Two equal rooms joined by two doors

The hard box 0 < x < 8, 0 < y < 7 has a thin hard wall at x = 4, open for 0 < y < 1 and 5 < y < 7. Bound the lowest levels of the continuum −∇².

Bounds, including those on the lowest level's shift, are rounded outwards (lower ones down, upper ones up). Gaps and the shift come from the printed numbers.

Without the wall, the first levels are 113π²/3136 = 0.3556 and 65π²/784 = 0.818271. With the doors shut, the first is 65π²/784 = 0.818271. At energy E, the mode sin qy with q = mπ/7 has κ = √(q² − E), and with unit value at the wall and zero at both ends, its slope drops there by D = 2κ coth 4κ.

Weinstein's method lowers the levels by relaxing ψ = 0 on the wall to the single condition ∫gψ dy = 0. Take g = 1 on (1, 1.25), 4 on (1.25, 4.75) and 12 on (4.75, 5), so that G = ∫g sin qy dy = [cos(q) + 3 cos(5q/4) + 8 cos(19q/4) − 12 cos(5q)]/q. At E = 0.776:

m | κ | D | G | G²/D ≤
1 | 0.75801i | −13.783 | 14.8547 | −16.00
2 | 0.1723 | 0.5768 | 1.253 | 2.73
3 | 1.0182 | 2.038 | −2.210 | 2.40
4 | 1.564 | 3.128 | 2.078 | 1.39
5 | 2.064 | 4.128 | −3.907 | 3.70
6 | 2.5446 | 5.089 | −1.303 | 0.34
7 | 3.0156 | 6.031 | 1.026 | 0.18
8 | 3.4806 | 6.961 | −3.017 | 1.31
9 | 3.942 | 7.884 | 1.299 | 0.22
10 | 4.4007 | 8.801 | 1.488 | 0.26

The later terms add at most 3.16, for a total of at most −0.31. A negative total means that the constraint removes the one level below E, so λ₁ ≥ 0.776. From above, let ψ solve −∇²ψ = Eψ in each room. Across the doors it is piecewise linear, with 0 at the ends and 1 at 0.5, 6 at 5.5 and 5 at 6. Its transform is F = [4 sin(q/2) − 2 sin(q) − 12 sin(5q) + 14 sin(11q/2) + 3 sin(6q)]/q². At E = 0.791:

m | κ | D | F | F²D ≤
1 | 0.76784i | −21.83 | 3.3306 | −242.1
2 | 0.1212 | 0.5386 | −5.118 | 14.2
3 | 1.011 | 2.023 | 6.000 | 72.9
4 | 1.5594 | 3.119 | −4.043 | 51.0
5 | 2.060 | 4.120 | 2.576 | 27.4
6 | 2.5417 | 5.083 | 0.454 | 1.1
7 | 3.013 | 6.026 | −1.013 | 6.2
8 | 3.4785 | 6.957 | 2.048 | 29.2
9 | 3.940 | 7.880 | −0.735 | 4.3
10 | 4.399 | 8.798 | 0.354 | 1.2

The later terms add at most 26.5, for a total of at most −8.1. This has the sign of ∫|∇ψ|² − Eψ², so λ₁ ≤ 0.791. With several functions of each kind the sums become matrices, whose negative eigenvalues count the levels. The first row below starts afresh, with a constant g on each piece of wall and a single hat function in each door, and later rows subdivide these, most finely near the wall's tips. Levels that the first row already fixes to within 0.05% are left out.

functions g, ψ | λ₁ | λ₃ | λ₅ | λ₁'s gap/shift | time
1, 2 | 0.739 to 0.797 | 1.01 to 1.36 | 1.95 to 2.25 | 173% | 0.1 s
6, 5 | 0.7823 to 0.7872 | 1.311 to 1.330 | 2.161 to 2.199 | 15% | 0.1 s
12, 11 | 0.7840 to 0.7853 | 1.320 to 1.325 | 2.178 to 2.187 | 3.9% | 0.2 s
22, 25 | 0.78456 to 0.78468 | 1.322 to 1.324 | 2.181 to 2.183 | 0.36% | 0.4 s

The shift of λ₁ from the shut room is 0.03359 to 0.03372, and the table divides by the first. This shift is also the splitting from the lowest odd state, since that ignores the doors.